Closed-form bounds for a C₁₆H₁₂ hydrocarbon with three hexagons in the Hubbard model

The molecule is C₁₆H₁₂, with the SMILES C=CC1=CC=C2C(=C)C=CC3=C2C1=CC=C3. Its 16 carbons, numbered in that order, have one π orbital each, and the 18 bonds are 1–2–…–8, 9–10–…–16, 3–13, 6–12, 7–9 and 11–16. The Hamiltonian is H = −t Σ hᵢⱼ + U Σ nᵢ↑nᵢ↓, where hᵢⱼ = Σσ (c†ᵢσ cⱼσ + h.c.) hops along a bond. Here t = 1 and U = 12, so energies are in units of t.

We bracket E₀, the lowest energy of this finite lattice model with 16 π electrons, from the bond graph and its spectrum. Working figures are rounded, while bounds come from interval arithmetic.

Bounds are rounded outwards (lower ones down, upper ones up), and working figures to the nearest. Gaps and percentages come from the printed bounds, and a percentage after “at least” is rounded down.

The graph is bipartite, with the eight atoms 1, 3, 5, 7, 10, 12, 14 and 16 on one sublattice and eight on the other, so by Lieb's theorem the ground state has spin 0. Its adjacency matrix A has no zero eigenvalues, and the eigenvalues are ±x, where y = x² solves y⁸ − 18y⁷ + 127y⁶ − 456y⁵ + 902y⁴ − 992y³ + 574y² − 147y + 9 = 0. So x = 2.5034, 1.9403, 1.7997, 1.2994, 1.1664, 1, 0.7708 and 0.2937. Dropping the repulsion gives E₀ ≥ −2Σx ≥ −21.548.

Langer and Mattis's bound splits H − 48 by spin, into two copies of Tσ + 3Σsᵢ(nᵢσ − ½), where Tσ is one spin's hopping and sᵢ = 2nᵢ,−σ − 1 = ±1 is conserved. With s the diagonal matrix of those signs, each is at least −½tr√(A² + 9 − 3(As + sA)). Changing sign on one sublattice reverses only the last term, so by concavity it can be dropped:
E₀ ≥ 48 − tr√(A² + 9) ≈ 48 − 2(3.9073 + 3.5728 + 3.4984 + 3.2693 + 3.2188 + 3.1623 + 3.0974 + 3.0143) = −5.4812, and the certified bound is E₀ ≥ −5.482.

Counting closed walks avoids the eigenvalues. From tr A² = 36, Jensen's inequality gives E₀ ≥ 48 − 16√(9/4 + 9) ≥ −5.666. The graph has 18 bonds, 26 two-bond paths, 38 three-bond paths, six three-armed stars and three 6-cycles, so tr A⁴ = 2×18 + 4×26 = 140 and tr A⁶ = 2×18 + 12×26 + 6×38 + 12×6 + 12×3 = 684. The Gauss rule with these moments of y = x² has nodes at the roots of 59y² − 369y + 314, 1.016 and 5.238, with weights 11.324 and 4.676. It can only overestimate √(y + 9), whose fourth derivative is negative, so E₀ ≥ −5.483, which recovers 99% of the 0.184 that Jensen lost.

For upper bounds, let the two spins fill the negative levels of −A with opposite staggered potentials ±Δ. At Δ = 5.8, with ω = √(x² + Δ²), each eigenvalue ±x contributes −x²/ω to the hopping energy and Δ/ω to the total staggered moment.

x | eigenvalues | ω | x²/ω | Δ/ω
2.5034 | 2 | 6.3172 | 0.9921 | 0.9181
1.9403 | 2 | 6.1159 | 0.6156 | 0.9483
1.7997 | 2 | 6.0728 | 0.5333 | 0.9551
1.2994 | 2 | 5.9438 | 0.2841 | 0.9758
1.1664 | 2 | 5.9161 | 0.2300 | 0.9804
1.0000 | 2 | 5.8856 | 0.1699 | 0.9855
0.7708 | 2 | 5.8510 | 0.1015 | 0.9913
0.2937 | 2 | 5.8074 | 0.0149 | 0.9987

The hopping energy is −5.8828, and the moment per atom is m = 0.96915. Each atom's double occupancy is (1 − mᵢ²)/4, and uneven moments only lower the total, so this spin-density wave's repulsion is at most 48(1 − m²) ≈ 2.9159, and E₀ ≤ −2.966. A self-consistent unrestricted determinant reaches −2.970, with |n↑ − n↓| = 0.99 (1, 8), 0.97 (2, 4, 5, 9, 10, 14, 15, 16) and 0.96 (3, 6, 7, 11, 12, 13) on the atoms in brackets.

A product of singlets puts the six-electron ground state on the hexagon {3, 4, 5, 6, 12, 13} (at most −1.3998) and the two-electron one on 1–2, 7–8, 9–10, 11–16 and 14–15 (6 − √40 = −0.3246 each). The other seven bonds average to zero, so E₀ ≤ −3.022.

With the product of singlets, −5.482 ≤ E₀ ≤ −3.022, a gap of 81% of that state's binding energy from separate atoms. A matrix-product state of bond dimension 200 reaches −3.908, so at least 36% of that gap is on the upper side. Redoing the closed-form constructions at other U, with Δ retuned (to 0, the free determinant, for U ≤ 1), gives:

U | E₀ ≥ | ≤ spin-density wave | ≤ product of singlets | gap to the best of these
0.5 | −19.683 | −19.547 | −16.103 | 0.70%
1 | −18.065 | −17.547 | −14.408 | 3.0%
2 | −15.405 | −13.564 | −11.589 | 14%
4 | −11.666 | −8.232 | −7.810 | 42%
8 | −7.566 | −4.390 | −4.408 | 72%
16 | −4.262 | −2.235 | −2.291 | 86%